Rydberg blockade on a 12-site fragment of the simple cubic lattice, at detuning Δ = 0

Among 12 atoms, the blockaded pairs are 1–2, 1–3, 2–5, 3–5, 4–5, 4–8, 5–6, 5–9, 7–8, 8–9, 8–10, 8–11, 10–12, 11–12. No such pair may be doubly excited. In units of half the Rabi frequency, H = −Σ σˣᵢ − Δk on the allowed configurations, where k counts excited atoms and Δ = 0. Bound the lowest energy E₀.

Bounds, including those on Hψ/ψ, ⟨k⟩ and the cliques' levels, are rounded outwards (lower ones down, upper ones up). Widths come from the printed bounds.

Keeping the blockade only inside the cliques {1,3}, {2}, {4}, {5,6}, {7,8}, {9}, {10,12}, {11} enlarges the space, which can only lower the energy. Each clique is then a superatom whose drive grows as √size, with lowest level −√2 > −1.415 and −√1 = −1, so E₀ ≥ −4×1.415 − 4×1 = −9.66.

Off-diagonal elements are ≤ 0, so E₀ ≥ min Hψ/ψ for any ψ > 0 (Barta). The N(k) configurations with k excitations leave at most F(k) atoms free to be excited. Take ψ = 0.82ᵏ. Then Hψ/ψ (last column) is lowest for an excited set that leaves the most free:
k | N | such a set | its free atoms | F | −k/0.82 − 0.82F ≥
0 | 1 | {} | {1…12} | 12 | −9.84
1 | 12 | {6} | {1,2,3,4,7…12} | 10 | −9.42
2 | 52 | {2,3} | {4,6…12} | 8 | −9
3 | 108 | {2,3,6} | {4,7…12} | 7 | −9.4
4 | 127 | {4,6,7,9} | {1,2,3,10,11,12} | 6 | −9.8
5 | 92 | {2,3,4,6,7} | {9,10,11,12} | 4 | −9.38
6 | 41 | {2,3,4,6,7,9} | {10,11,12} | 3 | −9.78
7 | 10 | {2,3,4,6,7,9,10} | {11} | 1 | −9.36
8 | 1 | {2,3,4,6,7,9,10,11} | {} | 0 | −9.76
So this ψ gives E₀ ≥ −9.84. From above, ψ = 0.9ᵏ weights the rows by N×0.81ᵏ ≈ 1, 9.72, 34.1, 57.4, 54.7, 32.1, 11.6, 2.29, 0.185. The unrounded weights give ⟨k⟩ ≥ 3.527, so E₀ ≤ −(2/0.9)⟨k⟩ ≤ −7.83.

Now let ψ be any function of k. Barta gives E₀ ≥ −9.5 if every ratio r(k) = ψ(k+1)/ψ(k) has F(k)r(k) ≤ 9.5 − k/r(k−1). Rounding each down:
  r(0) = 9.5/12 → 0.7916
  r(1) = (9.5 − 1/0.7916)/10 → 0.8236
  r(2) = (9.5 − 2/0.8236)/8 → 0.8839
  r(3) = (9.5 − 3/0.8839)/7 → 0.8722
  r(4) = (9.5 − 4/0.8722)/6 → 0.8189
  r(5) = (9.5 − 5/0.8189)/4 → 0.8485
  r(6) = (9.5 − 6/0.8485)/3 → 0.8095
  r(7) = (9.5 − 7/0.8095)/1 → 0.8526
and finally 9.5 − 8/0.8526 ≈ 0.12 ≥ 0. This is a tridiagonal eigenproblem with squared off-diagonals (k+1)F(k) = 12, 20, 24, 28, 30, 24, 21, 8. Rayleigh's upper bound replaces F(k) by its mean (k+1)N(k+1)/N(k), giving 12, 2²×52/12 ≈ 17.3, 3²×108/52 ≈ 18.7, 4²×127/108 ≈ 18.8, 5²×92/127 ≈ 18.1, 6²×41/92 ≈ 16.0, 7²×10/41 ≈ 12.0, 8²×1/10 ≈ 6.40.

Or each excited atom brings its own factor:
atoms | neighbours | factor | true occupation ≈
6, 7 | 6: {5} | 0.89 | 0.49
1, 12 | 1: {2,3} | 0.45 | 0.07
2, 3, 10, 11 | 2: {1,5} | 0.89 | 0.40
4, 9 | 4: {5,8} | 0.89 | 0.48
5, 8 | 5: {2,3,4,6,9} | 0.45 | 0.003
Of the 444 configurations, none is worse than the first of these three:
  {2,3,4,6,7,9,10,11} excited, none free: −8/0.89 ≥ −8.989
  {2,3,4,6,7,9} excited, {10,11,12} free: −6/0.89 − 2×0.89 − 0.45 ≥ −8.972
  {1,4,6,7,9,10,11} excited, none free: −1/0.45 − 6/0.89 ≥ −8.964
So E₀ ≥ −8.989, against −9.84 with one factor.

Barta's and Rayleigh's bounds, each optimized separately, with parameters counted after symmetry and widths relative to the 8.2956 that driving provably gains:
  ψ(k), from the two tridiagonal eigenvalues (8 parameters): [−9.4993, −7.8725], 20%
  a factor per excited atom (5 parameters): [−8.9443, −8.2872], 7.9%
  × a function of k (12 parameters): [−8.7519, −8.2887], 5.6%
  × a factor per free atom (16 parameters, 0.1 s): [−8.3327, −8.2955], 0.45%
  × second-neighbour pair factors (20 parameters): [−8.3211, −8.2956], 0.31%
  eigenvector (all 444 configurations): [−8.2957, −8.2956]

Elsewhere ψ(k) gives [−2.71, −2.56] at Δ = −4, [−20.21, −18.86] at Δ = 2 and [−160.41, −160.31] at Δ = 20. For large Δ the ends approach −8Δ − 8/Δ and −8Δ − 6.40/Δ.